Cutting 9,9′-bifluorenylidene into fragments: lower bounds in the Hubbard model

The molecule is C₂₆H₁₆, with the SMILES c1ccc2c(c1)C(=C1c3ccccc3-c3ccccc31)c1ccccc1-2. Its 26 carbons, numbered in that order, have one π orbital each, and the 31 bonds are 1–2–3–4–5–6, 7–8–…–20, 21–22–23–24–25–26, 1–6, 4–26, 5–7, 7–21, 8–20, 9–14, 15–20 and 21–26. The Hamiltonian is H = −Σ tᵢⱼhᵢⱼ + U Σ nᵢ↑nᵢ↓, where hᵢⱼ = Σσ (c†ᵢσ cⱼσ + h.c.) hops along a bond. The hopping tᵢⱼ is 1.1 on 7–8, 0.9 on 4–26, 5–7, 7–21, 8–9, 8–20 and 14–15, and 1 on the other bonds, with U = 4.

We bound E₀, the lowest energy of this finite lattice model with 26 π electrons, using interacting pieces of at most six atoms.

Bounds are rounded outwards (lower ones down, upper ones up, after a tiny safety margin that can shift even round values), unless marked “about”. Gaps and percentages come from the printed numbers.

From above, the best determinant found, which breaks spin symmetry with |n↑ − n↓| up to 0.76, gives −13.419 and a matrix-product state of bond dimension 300 gives E₀ ≤ −17.008, with a hopping energy of −29.2. For a lower bound, put xᵢ = nᵢ − 1 and qᵢ = xᵢ²/2. Since Σxᵢ = 0, the on-site terms equal 4Σqᵢ, and any multiple μΣxᵢ can be subtracted. If H is cut into pieces, E₀ is at least the sum of their lowest eigenvalues, each taken over all electron numbers N and spins S (Anderson's bound).

Start with the stars (an atom and its neighbours). Each term is shared equally among those of the 26 pieces that contain it. Here μ = 0. Like pieces share a row.

piece | how many | N, S | energy ≥
−(1/2)(h₁₂ + h₂₃) + (4/3)(q₁ + q₂ + q₃) | 8 | 3, 1/2 | −0.7932
−(1/2)(h₁₆ + h₅₆) + (4/3)(q₁ + q₆) + q₅ | 8 | 3, 1/2 | −0.8247
−0.5(h₃₄ + h₄₅) − 0.45h₄,₂₆ + (4/3)q₃ + q₄ + q₅ + q₂₆ | 8 | 4, 1 | −1.0902
−0.45(h₅₇ + h₇,₂₁) − 0.55h₇₈ + q₅ + q₇ + q₈ + q₂₁ | 2 | 4, 1 | −1.1269

So E₀ ≥ −8×0.7932 − 8×0.8247 − 8×1.0902 − 2×1.1269 = −23.9186. The pieces' ground states disagree: ⟨h₃₄⟩ is 1.04 in {3, 4, 5, 26} but 1.32 in {2, 3, 4} (the symmetry-averaged trial state has 1.04), and ⟨q₇⟩ is 0.076 in {4, 5, 6, 7} but 0.185 in {5, 7, 8, 21} (the trial state has 0.121). Moving a little of a term to the piece where it contributes the higher energy raises the sum.

The next table tunes the shares, then adds a free-electron piece that spans the whole graph (its minimum is −Σ|one-electron levels|), and then lets overlapping pieces trade terms Sᵢ·Sⱼ, xᵢxⱼ and longer hops that cancel in the sum. Each entry has its own tuned μ. A linking piece is a bond that those rings miss, with its neighbours if that makes at most six.

pieces | how many | atoms in each | equal | tuned | free piece | trades | gap/hopping energy | seconds
bonds | 31 | 2 | −40.42 | −40.31 | −30.07 | −30.07 | 45% | 1.7
stars | 26 | 3–4 | −23.92 | −20.90 | −20.90 | −20.88 | 13% | 3.1
connected triples | 46 | 3 | −26.54 | −24.21 | −23.32 | −23.21 | 21% | 5.4
pentagons and hexagons with linking pieces | 7 | 5–6 | −20.94 | −20.46 | −20.36 | −20.12 | 11% | 9.5
connected sets of four | 82 | 4 | −26.46 | −20.36 | −20.36 | −19.64 | 9.0% | 28
bonds with all their neighbours | 31 | 4–6 | −23.48 | −19.89 | −19.89 | −18.93 | 6.6% | 51

For the bonds with all their neighbours, the three steps remove 55%, 0% and 15% of the equal shares' gap. The connected sets of four end above the pentagons and hexagons with linking pieces, although the latter have up to six atoms. Without the free piece, the tuned bonds do worse than simply dropping U, which gives about −36.20.

Here is a whole certificate on the bonds with all their neighbours, with the shares from the column “tuned” rounded. Here μ = 0. Copies are images under the symmetries of H. A piece's slack is its mean in the symmetry-averaged trial state less its bound.

piece | copies | N, S | energy ≥ | slack
−0.45h₁₂ − 0.7h₂₃ − 0.2h₃₄ + 0.6q₁ + 2.8q₂ + 2.05q₃ − 0.2q₄ | 4 | 3, 1/2 or 5, 1/2 | −0.944 | 0.111
−0.05(h₁₂ + h₂₃) + 0.15q₁ + 0.25q₂ + 0.05q₃ | 4 | 3, 1/2 | −0.071 | 0.016
−0.5h₁₂ − 0.75h₁₆ − 0.2h₅₆ + 3q₁ + 0.65q₂ − 0.2q₅ + 2.15q₆ | 4 | 3, 1/2 or 5, 1/2 | −1.019 | 0.119
−0.25h₁₆ − 0.2(h₄₅ + h₅₇) − 0.45h₅₆ + 0.25q₁ + 0.05(q₄ + q₇) + 1.65q₅ + 1.6q₆ | 4 | 5, 1/2 | −0.717 | 0.112
−0.25h₂₃ − 0.45h₃₄ − 0.2(h₄₅ + h₄,₂₆) + 0.3q₂ + 1.65q₃ + 1.7q₄ + 0.05(q₅ + q₂₆) | 4 | 5, 1/2 | −0.698 | 0.111
−0.35(h₃₄ + h₅₆) − 0.6h₄₅ − 0.25(h₄,₂₆ + h₅₇) + 0.25(q₃ + q₆) + 2.35(q₄ + q₅) | 4 | 6, 0 | −1.112 | 0.179
0.05(q₄ + q₂₆) | 2 | 2, 0 or 2, 1 | −0.001 | 0.014
0.05(q₅ + q₇) | 4 | 2, 0 or 2, 1 | −0.001 | 0.013
−0.45(h₅₇ + h₇,₂₁ + h₈₉ + h₈,₂₀) − 1.1h₇₈ + 0.1(q₅ + q₉ + q₂₀ + q₂₁) + 3.8(q₇ + q₈) | 1 | 6, 0 | −1.831 | 0.396

So E₀ ≥ −4×0.944 − 4×0.071 − 4×1.019 − 4×0.717 − 4×0.698 − 4×1.112 − 2×0.001 − 4×0.001 − 1.831 = −20.081. The slacks of all copies add up to 3.068, which is this certificate's gap up to rounding, and 23% of that lies in the piece on {3, 4, 5, 6, 7, 26} and its images. The best entry in the table of all the cuts gives −18.93 ≤ E₀ ≤ −17.008.